Concavity in a coupling for the Bose–Hubbard model on a square

The bonds ⟨ij⟩ are 1–2, 1–4, 2–3, 3–4. N bosons have H = −Σ t(bᵢ†bⱼ + bⱼ†bᵢ) + Σ U nᵢ(nᵢ − 1)/2. Bound the lowest eigenvalue E(U) over the whole range given, and at its midpoint the ground-state mean O of dH/dU, which is Σ nᵢ(nᵢ − 1)/2.
  (a) N = 3; t = 3; −3 ≤ U ≤ −1
  (b) N = 3; t = 1; 0 ≤ U ≤ 4
  (c) N = 3; t = 1; 2 ≤ U ≤ 6
  (d) N = 3; t = 1; 6 ≤ U ≤ 10

Bounds are rounded outwards (lower ones down, upper ones up). Percentages come from the rounded numbers as printed.

(a) Use the symmetric wavefunction ψ of the N positions, labelled by the sites' occupations. A hop from a site with n bosons then carries a factor n. No off-diagonal element is positive, so by Perron–Frobenius some ground state is nonnegative and has every symmetry. Up to the site permutations (1 2 3 4) and (1 3), the amplitudes (with their weights) are ψ₁ on 3000 (4), ψ₂ on 2100 (24), ψ₃ on 2010 (12), ψ₄ on 1110 (24). The weight w counts the configurations that share an amplitude, times N!/Π nᵢ!. H is symmetric for the squared norm Σ wψ², and ⟨H⟩ = Σ wψ(Hψ)/Σ wψ². On the amplitudes, H acts as
  (Hψ)₁ = 3Uψ₁ − 18ψ₂
  (Hψ)₂ = −3ψ₁ + (−6 + U)ψ₂ − 3ψ₃ − 6ψ₄
  (Hψ)₃ = −6ψ₂ + Uψ₃ − 12ψ₄
  (Hψ)₄ = −6ψ₂ − 6ψ₃ − 6ψ₄

For any positive ψ, the lowest level is a weighted average of the entry-by-entry ratios Hψ/ψ, as the overlap of ψ with that nonnegative ground state shows. So the least ratio is a lower bound (Barta). Barta's bound at the two ends:
  at U = −3, ψ = (49, 32, 27, 24) gives Hψ = (−1017, −660, −561, −498) and E ≥ −187/9 ≥ −20.78
  at U = −1, ψ = (56, 49, 47, 45) gives Hψ = (−1050, −922, −881, −846) and E ≥ −922/49 ≥ −18.82
A minimum of linear functions is concave, so in between E lies above the chord through these bounds: E ≥ −17.84 + 0.98U.

The trial state (14, 11, 10, 9) gives
  E ≤ [−11088 − 50688 − 20880 − 38880 + (2352 + 2904 + 1200)U]/(784 + 2904 + 1200 + 1944) = (−121536 + 6456U)/6832,
so −19.800 ≤ E(−2) ≤ −19.67. The midpoint's ground state is a trial state at both ends, so E(midpoint ± s) ≤ E(midpoint) ± sO. Thus (−18.82 + 19.67) ≤ O ≤ (−19.67 + 20.78), or 0.850 ≤ O ≤ 1.110. Numerically (uncertified) E(−2) ≈ −19.683 and O ≈ 0.949, so the range is 27% of |O|.

(b) Now
  (Hψ)₁ = 3Uψ₁ − 6ψ₂
  (Hψ)₂ = −ψ₁ + (−2 + U)ψ₂ − ψ₃ − 2ψ₄
  (Hψ)₃ = −2ψ₂ + Uψ₃ − 4ψ₄
  (Hψ)₄ = −2ψ₂ − 2ψ₃ − 2ψ₄

Barta's bound at the two ends:
  at U = 0, ψ = (1, 1, 1, 1) gives Hψ = (−6, −6, −6, −6) and E ≥ −6
  at U = 4, ψ = (9, 24, 32, 53) gives Hψ = (−36, −99, −132, −218) and E ≥ −33/8 ≥ −4.13
The chord gives E ≥ −6 + 0.4675U.

The trial state (5, 9, 11, 14) gives
  E ≤ [−1080 − 13392 − 9768 − 22848 + (300 + 1944 + 1452)U]/(100 + 1944 + 1452 + 4704) = (−47088 + 3696U)/8200,
so −5.065 ≤ E(2) ≤ −4.84. The ends then give (−4.13 + 4.84)/2 ≤ O ≤ (−4.84 + 6)/2, or 0.355 ≤ O ≤ 0.580. Numerically E(2) ≈ −4.841 and O ≈ 0.450, so the range is 50% of |O|.

(c) Now
  (Hψ)₁ = 3Uψ₁ − 6ψ₂
  (Hψ)₂ = −ψ₁ + (−2 + U)ψ₂ − ψ₃ − 2ψ₄
  (Hψ)₃ = −2ψ₂ + Uψ₃ − 4ψ₄
  (Hψ)₄ = −2ψ₂ − 2ψ₃ − 2ψ₄

Barta's bound at the two ends:
  at U = 2, ψ = (15, 26, 31, 40) gives Hψ = (−66, −126, −150, −194) and E ≥ −4.85
  at U = 6, ψ = (4, 12, 17, 35) gives Hψ = (0, −43, −62, −128) and E ≥ −128/35 ≥ −3.66
The chord gives E ≥ −5.445 + 0.2975U.

The trial state (2, 6, 8, 13) gives
  E ≤ [−288 − 6912 − 6144 − 16848 + (48 + 864 + 768)U]/(16 + 864 + 768 + 4056) = (−30192 + 1680U)/5704,
so −4.255 ≤ E(4) ≤ −4.11. The ends then give (−3.66 + 4.11)/2 ≤ O ≤ (−4.11 + 4.85)/2, or 0.225 ≤ O ≤ 0.370. Numerically E(4) ≈ −4.116 and O ≈ 0.289, so the range is 50% of |O|.

(d) Now
  (Hψ)₁ = 3Uψ₁ − 6ψ₂
  (Hψ)₂ = −ψ₁ + (−2 + U)ψ₂ − ψ₃ − 2ψ₄
  (Hψ)₃ = −2ψ₂ + Uψ₃ − 4ψ₄
  (Hψ)₄ = −2ψ₂ − 2ψ₃ − 2ψ₄

Barta's bound at the two ends:
  at U = 6, ψ = (4, 12, 17, 35) gives Hψ = (0, −43, −62, −128) and E ≥ −128/35 ≥ −3.66
  at U = 10, ψ = (3, 13, 20, 59) gives Hψ = (12, −37, −62, −184) and E ≥ −184/59 ≥ −3.12
The chord gives E ≥ −4.47 + 0.135U.

The trial state (1, 4, 6, 15) gives
  E ≤ [−96 − 4320 − 4896 − 18000 + (12 + 384 + 432)U]/(4 + 384 + 432 + 5400) = (−27312 + 828U)/6220,
so −3.390 ≤ E(8) ≤ −3.32. The ends then give (−3.12 + 3.32)/2 ≤ O ≤ (−3.32 + 3.66)/2, or 0.100 ≤ O ≤ 0.170. Numerically E(8) ≈ −3.326 and O ≈ 0.131, so the range is 53% of |O|.